Weighted clusters for the spin-1 XXZ model on a bond-depleted body-centred cubic lattice, J = (1, −0.3), Δ = −0.25

Spins 1 sit on an infinite body-centred cubic lattice with 1/3 of its bonds removed. Its 3D cell has six sites (A1 to A4, B1, B2), and A2(1,0,0) is A2 shifted by (1,0,0) cells. Each cell's 16 bonds form two symmetry classes:
class 1, J₁ = 1: A1–A2, A1–A2(1,0,0), A1–A2(0,−1,0), A1–A2(1,−1,0), A3–A4, A3–A4(−1,0,0), A3–A4(0,−1,0), A3–A4(−1,−1,0) (making sheets)
class 2, J₂ = −0.3: A1–B1, A1–B1(1,1,0), A2–B2, A2–B2(−1,1,0), A3–B1, A3–B1(−1,−1,0), A4–B2(−1,0,1), A4–B2(0,−1,1) (making one-dimensional strands)
H = Σ J (SˣᵢSˣⱼ + SʸᵢSʸⱼ + Δ SᶻᵢSᶻⱼ) counts each bond once, with Δ = −0.25 and ħ = 1. Bound the ground-state energy per site, e.

Bounds are rounded outwards (lower ones down, upper ones up), and the levels in the term-by-term sum down. Unless stated otherwise, gaps and percentages come from the printed numbers.

Let t₁, t₂ be the means of ⟨SˣSˣ + SʸSʸ⟩ over each class and z₁, z₂ those of ⟨SᶻSᶻ⟩ over each class. Then e = (4/3)t₁ − 0.4 t₂ − (1/3)z₁ + 0.1 z₂. One bond splits by its total Sᶻ, with levels 0.125 ± √2.015625, 0.25, −1, 1, −0.25 in class 1; −0.0375 ± √(1161/6400), −0.075, 0.3, −0.3, 0.075 in class 2. Term by term, e ≥ −(4/3) × 1.2948 − (4/3) × 0.4635 = −2.3444.

Any state bounds e from above. These repeat a unit along the given cell vectors, perhaps with commuting or disjoint gates on top, so that interval arithmetic can evaluate them on the infinite lattice.
optimized unit | repeated by | e ≤
six unentangled spins | (1,0,0) (0,1,0) (0,0,1) | −1.7333
six spins with 16 commuting gates exp(−iθSᶻSᶻ), one a bond, in local axes | (1,0,0) (0,1,0) (0,0,1) | −1.7644
two 10-site and four 1-site clusters | (2,1,0) (1,0,1) (0,2,0) | −1.7515
two 10-site and four 1-site clusters joined by eight 3-site gates | (2,0,0) (1,1,−1) (0,2,0) | −1.7613

For Anderson's cluster bound, spread one cell's total couplings, 8 for t₁, −2.4 for t₂, −2 for z₁ and 0.6 for z₂, over the matching terms in a cluster, to make an operator W. Averaged over its symmetry copies, ⟨W⟩ = 6e in the ground state, so e ≥ λ/6 for its lowest eigenvalue λ. The weights can be tuned, and other terms added with weights that cancel over equivalent places, since neither changes that average. These are five of 37 clusters tried with tuned weights, each the best trade-off of bound and simplicity in its size range, except IV, picked as a weaker contrast:
I, a class-2 bond with two of its eight neighbours: A1, B1, A2, A2(1,−1,0)
II, a class-1 bond with three of its ten neighbours: A1, A2, B2, A1(−1,0,0), A1(0,1,0)
III, a class-1 bond with five of its ten neighbours: A1, A2, B2, A2(1,−1,0), B2(−1,1,0), A1(−1,0,0), A1(0,1,0)
IV, B1 with its four neighbours and two further sites: B1, A1, A3, A1(−1,−1,0), A3(1,1,0), A4, A2(0,−1,0)
V, A1 with its six neighbours and two further sites: A1, A2, A2(1,−1,0), B2, B1, B1(1,1,0), A3(1,1,0), A2(1,0,0), A2(0,−1,0)

The table has certified lower bounds on e, with the number of free weights in brackets. The gap is from a row's best bound to the best trial state's energy, relative to that energy's magnitude, 1.7644.
cluster | sites | bonds by class | equal weights | tuned weights | added one- and two-site terms | added three-site terms | gap | seconds
I | 4 | 2+1 | −1.9631 | none free | −1.9573 (1) | none free | 11% | 0.2
II | 5 | 3+1 | −1.9119 | −1.9119 (2) | −1.9079 (5) | none free | 8.1% | 0.3
III | 7 | 4+3 | −1.8805 | −1.8608 (8) | −1.8570 (22) | −1.8570 (54) | 5.2% | 2
IV | 7 | 4+4 | −1.9313 | none free | −1.9309 (1) | none free | 9.4% | 0.6
V | 9 | 4+6 | −1.8626 | −1.8376 (6) | −1.8318 (16) | not run | 3.8% | 8
On V, tuned weights close 25% of the gap from −1.8626 and added one- and two-site terms 5.9%. The 5 sites of II beat the 7 of IV by 0.023.

Number the sites of V from 1 to 9. Each row's terms share its weight evenly.
for | terms | equal weight | mean in a ground state of that W | tuned weight
t₁ | 1–2, 1–3 | 4 | −1.079 | 5.5
t₁ | 1–8, 1–9 | 4 | −1.098 | 2.5
t₂ | 1–5, 1–6 | −0.8 | 0.951 | −1.5
t₂ | 2–4, 3–4 | −0.8 | 1.114 | −0.4
t₂ | 5–7, 6–7 | −0.8 | 1.168 | −0.5
z₁ | 1–2, 1–3 | −1 | −0.094 | −2.4
z₁ | 1–8, 1–9 | −1 | −0.103 | 0.4
z₂ | 1–5, 1–6 | 0.2 | −0.036 | 1
z₂ | 2–4, 3–4 | 0.2 | −0.127 | 0.1
z₂ | 5–7, 6–7 | 0.2 | −0.225 | −0.5
Equal weights let t₂ be 0.951 on 1–5 but 1.168 on the equivalent 5–7. Tuning gives these two terms the weights −0.75 and −0.25, and both means become 1.059 in a mixture of the tuned W's lowest states. For total Sᶻ = 0, 1, 2, 3, 4, W's lowest levels are −11.0260, −10.9914, −10.8802, −10.6690, −10.3132, and no other sector goes below the least of them. With these rounded weights, interval Cholesky factorization proves W ≥ −11.0261, so e ≥ −1.8377. The table's −1.8376 comes from a separate certificate, with the weights tuned to seven decimals.

That optimum still tells apart operators that the lattice makes equivalent. Added terms equalize the sets (a), (b) and (c) in turn, each the best of up to four tried, using five of the ten further free weights.
set | added terms | mean just before its turn | weight
(a) | SˣSˣ + SʸSʸ on 1–4 | −0.995 | 1.66
(a) | SˣSˣ + SʸSʸ on 5–9, 6–8 | −1.052 | −1.66
(b) | (Sᶻ₁)² | 0.495 | 0.52
(b) | (Sᶻ₂)², (Sᶻ₃)² | 0.474 | −0.11
(b) | (Sᶻ₇)² | 0.417 | −0.11
(b) | (Sᶻ₈)², (Sᶻ₉)² | 0.462 | −0.3
(c) | Sᶻ₁Sᶻ₄ | −0.029 | −1.22
(c) | Sᶻ₆Sᶻ₈, Sᶻ₅Sᶻ₉ | −0.020 | 1.22
The ten earlier weights are now 3.65, 4.35, −3.1, 0.95, −0.25, −0.71, −1.29, −0.13, 0.99, −0.26. With this rounding, W ≥ −10.9930, so e ≥ −1.8322, a gain of 0.0055. With unrounded weights, the three steps bring 41.1%, 38.5% and 20.4% of the gain. The table's −1.8318 comes from a separate certificate, with all 16 free weights tuned to seven decimals.

The best lower bound is the table's entry for V with added one- and two-site terms, whose certificate isn't printed. So −1.8318 ≤ e ≤ −1.7644, which is 0.0311 to 0.0985 below the unentangled state's −1.7333. Quantum Monte Carlo on 1536 sites at temperature 1/20 gives an uncertified −1.7730 ± 0.0009, 87% of the way from the lower bound to the upper.
uncertified mean | optimum of cluster V | best trial state | difference × coefficient in e
t₁ | −1.0698 | −1.0261 | 0.0583
t₂ | 1.0576 | 1.0197 | 0.0152
z₁ | −0.0741 | −0.0448 | −0.0098
z₂ | −0.0696 | −0.0336 | 0.0036
The last column adds up to 0.0673, which differs from cluster V's gap of 0.0674 owing to rounding.

Retuning cluster III, without added terms, at other values of Δ gives these bounds, beside its uncertified means:
Δ | e ≥ | t₁ | t₂ | z₁ | z₂
−0.85 | −1.8281 | −1.04 | 1.10 | −0.05 | −0.16
−0.65 | −1.8333 | −1.07 | 1.10 | −0.07 | −0.13
−0.45 | −1.8447 | −1.08 | 1.10 | −0.08 | −0.11
−0.05 | −1.8828 | −1.10 | 1.06 | −0.11 | −0.07
0.15 | −1.9106 | −1.11 | 1.03 | −0.13 | −0.05
0.55 | −1.9856 | −1.10 | 0.98 | −0.17 | −0.01
Used as a trial state at another Δ, the original ground state has energy e + ((4/3)z₁ − 0.4 z₂)(Δ + 0.25), which can't be below that row's bound. Since e ≤ −1.7644, Δ = 0.55 gives (4/3)z₁ − 0.4 z₂ ≥ (−1.9856 + 1.7644)/0.8 ≥ −0.277 and Δ = −0.85 gives (4/3)z₁ − 0.4 z₂ ≤ (−1.8281 + 1.7644)/(−0.6) ≤ 0.107.